Freezing one spin at a time: a lower bound for a 14-site piece of the square lattice in the Hubbard model

The sites, with one orbital each, lie on a square grid:

 1   2       3
 4   5   6   7   8
     9  10  11  12
            13  14

The 18 nearest-neighbour bonds are 1–2, 4–5–6–7–8, 9–10–11–12, 13–14, 1–4, 2–5, 3–7, 5–9, 6–10, 7–11, 8–12, 11–13 and 12–14. The Hamiltonian is H = −t Σ hᵢⱼ + U Σ nᵢ↑nᵢ↓, where hᵢⱼ = Σσ (c†ᵢσ cⱼσ + h.c.) hops along a bond. Here t = 1 and U = 3, so energies are in units of t.

We bound E₀, the lowest energy of this finite lattice model with 12 electrons, from below using only 14×14 matrices.

Bounds are rounded outwards (lower ones down, upper ones up), unless marked “about”. Gaps and percentages come from the printed numbers.

The one-electron levels are ±2.900, ±2.283, ±1.523, ±1.270, ±0.578, ±0.331 and 0 (twice), so 12 free electrons close a shell below a gap of 0.331. Minimizing the one-body part and the interaction separately gives about −17.77. From above, the best determinant found, which breaks spin symmetry with |n↑ − n↓| up to 0.77, gives −10.800 and a matrix-product state of bond dimension 200 gives E₀ ≤ −11.976, a correlation energy of 1.176.

Every multiplet has a state with six electrons of each spin. Write H = H↑ + H↓, where H↑ has the up spins' one-body terms and half of the interaction. The down electrons don't move in H↑ (a Falicov–Kimball model), so its minimum is found by freezing them on six sites, raising those by 1.5, and filling the lowest six levels. H↓ has the same minimum. There are 3,003 patterns, in 2,211 symmetry classes, and all were bounded in interval arithmetic in 0.09 s. These are the lowest eight and the highest two. A bond is cut if just one of its ends holds a frozen electron.

frozen on | equivalent patterns | bonds cut | moving electrons there | energy ≥
{2, 3, 4, 6, 9, 14} | 1 | 12 | 0.95 | −6.7897
{2, 3, 4, 6, 8, 9} | 1 | 12 | 0.97 | −6.7657
{2, 3, 4, 6, 9, 11} | 1 | 14 | 0.99 | −6.7460
{2, 3, 4, 8, 9, 14} | 1 | 11 | 0.93 | −6.7215
{2, 3, 4, 6, 8, 14} | 1 | 12 | 0.95 | −6.7177
{2, 3, 4, 9, 11, 14} | 1 | 13 | 0.97 | −6.7025
{2, 3, 4, 6, 11, 14} | 1 | 14 | 1.01 | −6.7008
{2, 3, 4, 6, 8, 11} | 1 | 14 | 0.98 | −6.6842
{5, 7, 11, 12, 13, 14} | 1 | 9 | not unique | −5.6676
{7, 10, 11, 12, 13, 14} | 1 | 6 | not unique | −5.6658

With {2, 3, 4, 6, 9, 14} frozen, the filled levels are −2.650, −1.745, −1.008, −0.951, −0.342 and −0.094, and the next is 0.732. Before rounding, the filled levels add up to the table's first energy, so E₀ ≥ 2×(−6.7897) = −13.5794. That closes 72% of the distance from −17.77 to the upper bound and leaves 136% of the correlation energy.

Nothing yet makes the frozen and the moving electrons share one density, as the two spins do at Sᶻ = 0 in any multiplet. Adding Σ wᵢ(nᵢ↑ − nᵢ↓) to H↑ and subtracting it from H↓ leaves H unchanged, and keeps the halves mirror images. A moving electron now pays wᵢ and a frozen one −wᵢ. The table gives mean densities per spin and site for the pattern above, each rounded on its own, and tuned values of w, with w₁ = 0.

equivalent sites | frozen | moving | trial state | w
1 | 0 | 0.78 | 0.46 | 0
2, 4 | 1 | 0.15 | 0.48 | −0.07
3 | 1 | 0.12 | 0.40 | −0.09
5 | 0 | 0.72 | 0.41 | 0.04
6 | 1 | 0.18 | 0.34 | −0.03
7 | 0 | 0.67 | 0.43 | 0.11
8 | 0 | 0.47 | 0.48 | 0.03
9 | 1 | 0.17 | 0.38 | −0.06
10 | 0 | 0.68 | 0.40 | 0.03
11 | 0 | 0.44 | 0.40 | 0.01
12 | 0 | 0.62 | 0.46 | 0.03
13 | 0 | 0.66 | 0.45 | 0
14 | 1 | 0.18 | 0.42 | −0.01

lowest patterns now | bonds cut | filled levels' sum ≥ | Σw over the pattern | energy ≥
{2, 4, 7, 8, 12, 13} | 11 | −6.3856 | 0.03 | −6.4156
{1, 3, 8, 9, 12, 13} | 10 | −6.5002 | −0.09 | −6.4102
{3, 6, 8, 9, 12, 13} | 11 | −6.5297 | −0.12 | −6.4097
{2, 4, 6, 7, 9, 12} | 14 | −6.4983 | −0.09 | −6.4083
{2, 4, 6, 7, 9, 13} | 13 | −6.5258 | −0.12 | −6.4058
{2, 7, 8, 10, 12, 13} | 12 | −6.2742 | 0.13 | −6.4042

So E₀ ≥ 2×(−6.4156) = −12.8312, and the gap shrinks by 47%, to 73% of the correlation energy. For other U and electron numbers N the same steps give:

U | N | a lowest pattern at w = 0 | bonds cut | E₀ ≥ | with tuned w | E₀ ≤ (determinant)
−4 | 12 | {1, 5, 7, 10, 12, 13} | 18 | −34.415 | −33.839 | −31.671
0.5 | 12 | {2, 3, 4, 6, 9, 14} | 12 | −16.832 | −16.532 | −16.421
2 | 12 | {2, 3, 4, 6, 9, 14} | 12 | −14.648 | −13.986 | −12.673
4 | 12 | {2, 3, 4, 6, 9, 14} | 12 | −12.725 | −11.909 | −9.371
8 | 12 | {2, 3, 4, 8, 9, 14} | 11 | −10.624 | −9.820 | −6.474
16 | 12 | {1, 2, 3, 4, 8, 9} | 7 | −9.454 | −8.639 | −5.311
3 | 6 | {3, 8, 9} | 5 | −12.889 | −12.295 | −11.435
3 | 8 | {1, 2, 3, 9} | 5 | −14.237 | −13.693 | −12.454
3 | 10 | {2, 3, 4, 6, 13} | 10 | −14.258 | −13.641 | −11.862
3 | 14 | {2, 4, 5, 7, 10, 12, 13} | 16 | −11.337 | −11.337 | −9.313
3 | 16 | {1, 5, 7, 8, 10, 11, 12, 13} | 12 | −7.580 | −6.832 | −4.800
3 | 18 | {1, 5, 7, 8, 9, 10, 11, 12, 14} | 10 | −2.258 | −1.641 | 0.138